Density-matrix conditions for an 11-site piece of the triangular lattice in the extended Hubbard model

The sites, with one orbital each, lie on a triangular grid:

 1   2
   3   4   5   6
         7   8   9
          10  11

The 19 nearest-neighbour bonds are 1–2–3–4–5–6, 7–8–9, 10–11, 1–3, 2–4, 4–7, 5–7, 5–8, 6–8, 6–9, 7–10, 8–10, 8–11 and 9–11. The Hamiltonian is H = −t Σ hᵢⱼ + U Σ nᵢ↑nᵢ↓ + V Σ (nᵢ − 1)(nⱼ − 1), where hᵢⱼ = Σσ (c†ᵢσ cⱼσ + h.c.) hops along a bond. Here t = 1, U = 3 and V = 1 on the bonds, so energies are in units of t.

We bound E₀, the lowest energy of this finite lattice model with nine electrons and any spin, by minimizing ⟨H⟩ under conditions that every two-electron density matrix obeys. The dual solutions are verified in interval arithmetic.

Bounds are rounded outwards (lower ones down, upper ones up, after a tiny safety margin that can shift even round values). Gaps, gains and their percentages come from the printed numbers.

The one-electron levels are −3.829, −2.625, −1.331, −1, 0.191, 1 (three times), 1.496, 2 and 2.098, so nine free electrons leave an open shell, with one in the orbital at 0.191. The best determinant found gives E₀ ≤ −13.467 and a Lanczos vector of spin 1/2 over 152,460 determinants gives E₀ ≤ −14.114, a correlation energy of 0.647.

Averaged over spin rotations and the four permutations of the sites that preserve H, the one- and two-electron density matrices have 1495 distinct entries, which fix ⟨H⟩ and are tied by ⟨Σnᵢ⟩ = 9 and ⟨c†c(Σnᵢ − 9)⟩ = 0. Condition D asks for ⟨A†A⟩ ≥ 0 for every combination A of products cc, which gives blocks of 66 singlet and 55 triplet pairs. Alone, it lets all 36 electron pairs take the ground state of two electrons with the one-body terms divided by 8, after the products of charges are expanded. That energy is at least −1.7262 for a singlet and −1.7226 for a triplet, so E₀ ≥ 19 + 36×(−1.7262) = −43.1432. This puts 5.35 electrons in one orbital.

Q does the same for c†c†, and G for c†c less a constant, with 121 charge and 121 spin operators. T1 and T2 ask for ⟨A†A + AA†⟩ ≥ 0 with A made of ccc or of c†cc, in which three-electron terms cancel. Here their terms lie on at most two sites or on one of the 34 connected triples. Symmetry splits the blocks further.

conditions | largest block | seconds | E₀ ≥ | gap/correlation energy
DQ | 35 | 1.8 | −18.170 | 627%
DG | 59 | 2.6 | −14.440 | 50%
DQG | 59 | 3.9 | −14.430 | 49%
DQG + T1 | 84 | 5.3 | −14.372 | 40%
DQG + T2 terms within a bond | 64 | 4.0 | −14.429 | 49%
DQG + T2 terms on any two sites | 163 | 5.1 | −14.399 | 44%
DQG + T1 + T2 | 259 | 18 | −14.275 | 25%
DQG at Sᶻ = ½, without the spin average | 117 | 56 | −14.339 | 35%

The optima found violate the missing conditions by these lowest eigenvalues, for A with a unit vector of coefficients over distinct products of spin orbitals.

optimum | Q (singlet, triplet) | G (charge, spin) | T1 (spin ½, 3/2) | T2 (spin ½, 3/2)
D | −3.4, −3.4 | −15, −19 | −3.3, −1.7 | −13, −13
DQ | imposed | −1.3, −0.19 | −0.34, −0.31 | −1.2, −0.26
DG | −0.026, −0.0017 | imposed | −0.011, −0.0065 | −0.017, −0.013
DQG | imposed | imposed | −0.011, −0.0066 | −0.017, −0.013
DQG + T1 | imposed | imposed | imposed | −0.010, −0.010

A most violated T2 operator at the DQG optimum has 0.05%, 49.78% and 50.17% of its weight on one, two and three sites. Of the 0.155 that T1 and T2 gain together, T1 alone brings 37% and T2 within bonds 1%. Taking one block out of DQG lowers its unrounded bound by 3.626 for G's charge block, 0.275 for G's spin block, 0.082 for D's singlets, 0.018 for D's triplets and 0.010 for Q's singlets, and by under 0.001 for Q's triplets. Some of the uncertified optimal moments compare with the symmetry-averaged trial state's as follows.

moment | DQ | DQG | all five | trial state
⟨n₁⟩ | 0.751 | 0.859 | 0.866 | 0.878
⟨n₂⟩ | 0.705 | 0.672 | 0.668 | 0.663
⟨n₄⟩ | 0.859 | 0.938 | 0.945 | 0.947
⟨n₅⟩ | 0.867 | 0.833 | 0.832 | 0.834
⟨n₆⟩ | 0.861 | 0.889 | 0.886 | 0.887
⟨n₁↑n₁↓⟩ | 0.032 | 0.078 | 0.090 | 0.094
⟨n₂↑n₂↓⟩ | 0.035 | 0.063 | 0.071 | 0.075
⟨n₄↑n₄↓⟩ | 0.054 | 0.137 | 0.159 | 0.164
⟨n₅↑n₅↓⟩ | 0.036 | 0.110 | 0.123 | 0.134
⟨n₆↑n₆↓⟩ | 0.027 | 0.126 | 0.134 | 0.143
⟨h₁₂⟩ | 0.851 | 0.977 | 0.974 | 0.964
⟨h₂₃⟩ | 0.955 | 1.271 | 1.274 | 1.291
⟨h₂₄⟩ | 0.624 | 0.759 | 0.770 | 0.786
⟨h₄₅⟩ | 0.496 | 0.800 | 0.808 | 0.771
⟨h₅₆⟩ | 0.476 | 0.987 | 0.991 | 1.003
⟨S₁·S₂⟩ | −0.147 | −0.145 | −0.131 | −0.124
⟨S₂·S₃⟩ | −0.181 | −0.214 | −0.205 | −0.201
⟨S₂·S₄⟩ | −0.101 | −0.090 | −0.080 | −0.078
⟨S₄·S₅⟩ | −0.081 | −0.106 | −0.093 | −0.076
natural occupation 4 | 1.212 | 1.912 | 1.899 | 1.920
natural occupation 5 | 0.680 | 0.935 | 0.950 | 0.991
natural occupation 6 | 0.618 | 0.078 | 0.081 | 0.062

As the electron number N varies, the first three rungs give these lower bounds.

N | best determinant | trial spin | E₀ ≤ | DQ | DG | DQG | last gap/correlation energy
5 | −9.029 | 1/2 | −9.268 | −9.924 | −9.359 | −9.346 | 33%
6 | −11.278 | 0 | −11.649 | −12.917 | −11.756 | −11.749 | 27%
7 | −13.036 | 1/2 | −13.481 | −15.363 | −13.637 | −13.624 | 32%
8 | −13.846 | 0 | −14.450 | −17.085 | −14.635 | −14.620 | 28%
9 | −13.467 | 1/2 | −14.114 | −18.170 | −14.440 | −14.430 | 49%
10 | −12.229 | 0 | −13.040 | −18.784 | −13.436 | −13.394 | 44%
11 | −10.171 | 1/2 | −10.933 | −19.001 | −11.580 | −11.480 | 72%